Temple and Schur bounds for Ni₄Fe as an edge-capped cubane

Site 1 is Fe³⁺ (s = 5/2); sites 2, 3, 4, 5 are Ni²⁺ (s = 1). H = Σ J Sᵢ·Sⱼ over 8 bonds (model values, cm⁻¹):
J = 50 on 1–2
J = 40 on 1–3
J = 30 on 1–4, 1–5
J = 20 on 2–5
J = 10 on 2–3, 2–4, 3–4
Bound E(S), the lowest energy of total spin S, and find the ground state's spin.

Bounds are rounded outwards (lower ones down, upper ones up), and the squared elements w and the terms of Schur's sum are rounded up. Errors and differences come from the printed numbers.

With S(…) summing spins, H is H₀ = 50 S₁·S₂ + 10 S₃·S₄ + 30 S(1,2)·S(3,4,5) plus V = 10 S₁·S₃ − 20 S₂·S₃ − 20 S₂·S₄ − 10 S₂·S₅. If S(1,2), S(3,4) and S(3,4,5) have spins a, b and c, H₀ has Kambe's levels ε = 10 a(a+1) + 5 b(b+1) − 15 c(c+1) + 15 S(S+1) − 288.75. Piece by piece,
  10 S₁·S₃ ≥ −10×1×(5/2 + 1) = −35
  −20 S₂·S₃ ≥ −20×1×1 = −20
  −20 S₂·S₄ ≥ −20×1×1 = −20
  −10 S₂·S₅ ≥ −10×1×1 = −10
So V ≥ −35 − 20 − 20 − 10 = −85.

By Weyl, a sector's nth level is at least its nth ε − 85; ρ is this bound for n = 2. Its first Kambe state has ⟨H⟩ = η ≥ E, where each bond of V adds J × projection factors × the dot product of the groups it joins. V's squared elements w to other states follow from 6j symbols, and only nonzero ones are listed. Temple gives E ≥ η − Σw/(ρ − η) if η < ρ. The Schur complement gives E ≥ L if L < ρ and Σ w/(ε − 85 − L) ≤ η − L.

S = 3/2, 16 multiplets: (a, b, c) = (3/2, 2, 3) at ε = −345, (5/2, 2, 3) at −295, (3/2, 1, 2) at −275, (3/2, 2, 2) at −255, …
  η = −345 + 10×(7/5)×(1/3)×(−6) − 20×(−2/5)×(1/3)×(−6) − 20×(−2/5)×(1/3)×(−6) − 10×(−2/5)×(1/3)×(−6) = −413, and ρ = −380.
  To (5/2, 2, 3) at −295: w = (10 + 20 + 20 + 10)²×56/225 = 896
  To (3/2, 1, 2) at −275: w = (7×10 + 2×20 − 2×20)²×21/1000 = 102.9
  To (3/2, 2, 2) at −255: w = (7×10 + 2×20 + 2×20 − 4×10)²×7/1000 = 84.7
  To (5/2, 1, 2) at −225: w = (10 + 20 − 20)²×7/750 < 0.9334
  To (5/2, 2, 2) at −205: w = (10 + 20 + 20 − 2×10)²×7/2250 = 2.8
  Temple: E ≥ −413 − 1087.3334/33 ≥ −445.95, worse than Weyl's −430.
  Schur: L = −432.45 works, as 896/52.45 + 102.9/72.45 + 84.7/92.45 + 0.9334/122.45 + 2.8/142.45 ≤ 17.083 + 1.421 + 0.917 + 0.008 + 0.02 = 19.449 ≤ 19.45. Weyl's −430 is better.

S = 1/2, 9 multiplets: (a, b, c) = (5/2, 2, 3) at ε = −340, (3/2, 1, 2) at −320, (3/2, 2, 2) at −300, (3/2, 0, 1) at −270, …
  η = −340 + 10×(31/35)×(1/3)×(−10) − 20×(4/35)×(1/3)×(−10) − 20×(4/35)×(1/3)×(−10) − 10×(4/35)×(1/3)×(−10) = −7360/21, between −350.477 and −350.476, and ρ = −405.
  To (3/2, 1, 2) at −320: w = (10 + 20 − 20)²×49/75 < 65.34
  To (3/2, 2, 2) at −300: w = (10 + 20 + 20 − 2×10)²×49/225 = 196
  To (5/2, 1, 2) at −270: w = (31×10 − 4×20 + 4×20)²×1/4200 < 22.89
  To (7/2, 2, 3) at −270: w = (10 + 20 + 20 + 10)²×20/441 < 163.3
  To (5/2, 2, 2) at −250: w = (31×10 − 4×20 − 4×20 + 8×10)²×1/12600 < 4.199
  Temple fails, as η ≥ ρ.
  Schur: L = −406.52 works, as 65.34/1.52 + 196/21.52 + 22.89/51.52 + 163.3/51.52 + 4.199/71.52 ≤ 42.987 + 9.108 + 0.445 + 3.17 + 0.059 = 55.769 ≤ 56.043.

S = 5/2, 19 multiplets: (a, b, c) = (3/2, 2, 3) at ε = −270, (5/2, 2, 3) at −220, (3/2, 1, 2) at −200, (3/2, 2, 2) at −180, …
  η = −270 + 10×(7/5)×(1/3)×(−7/2) − 20×(−2/5)×(1/3)×(−7/2) − 20×(−2/5)×(1/3)×(−7/2) − 10×(−2/5)×(1/3)×(−7/2) = −929/3, between −309.667 and −309.666, and ρ = −305.
  To (5/2, 2, 3) at −220: w = (10 + 20 + 20 + 10)²×14/25 = 2016
  To (3/2, 1, 2) at −200: w = (7×10 + 2×20 − 2×20)²×16/375 < 209.1
  To (3/2, 2, 2) at −180: w = (7×10 + 2×20 + 2×20 − 4×10)²×16/1125 < 172.1
  To (5/2, 1, 2) at −150: w = (10 + 20 − 20)²×7/125 = 5.6
  To (5/2, 2, 2) at −130: w = (10 + 20 + 20 − 2×10)²×7/375 = 16.8
  Temple: E ≥ −309.667 − 2419.6/4.666 ≥ −828.23, worse than Weyl's −355.
  Schur: L = −355.03 works, as 2016/50.03 + 209.1/70.03 + 172.1/90.03 + 5.6/120.03 + 16.8/140.03 ≤ 40.296 + 2.986 + 1.912 + 0.047 + 0.12 = 45.361 ≤ 45.363. Weyl's −355 is better.

Diagonalization certifies −421.7959 ≤ E(3/2) ≤ −421.7958. Errors from that upper end, relative to η − E ≈ −413 + 421.7958 = 8.7958, with Schur and Ritz keeping the lowest Kambe states exactly:
  Weyl: ≥ −430 (93%)
  Temple: ≥ −445.95 (275%)
  1 state: ≥ −432.45 (121%), ≤ −413 (100%)
  2 states: ≥ −422.60 (9.1%), ≤ −420.67 (13%)
  3 states: ≥ −422.19 (4.5%), ≤ −421.22 (6.5%)
  7 states: ≥ −421.838 (0.48%), ≤ −421.732 (0.73%)
  9 states: ≥ −421.7990 (0.036%), ≤ −421.7912 (0.052%)
Second-order perturbation theory, −413 − 896/50 − 102.9/70 − 84.7/90 − 0.9334/120 − 2.8/140 ≈ −433.36, is too low by 131% of η − E.

For other spins Weyl gives E(7/2) ≥ −250 from (3/2, 2, 3), E(9/2) ≥ −115 from (3/2, 2, 3), E(11/2) ≥ 100 from (5/2, 2, 3), and no less for the rest. So S = 3/2 is lowest, by between −406.52 + 421.7958 = 15.2758 and −350.476 + 421.7959 = 71.3199 cm⁻¹.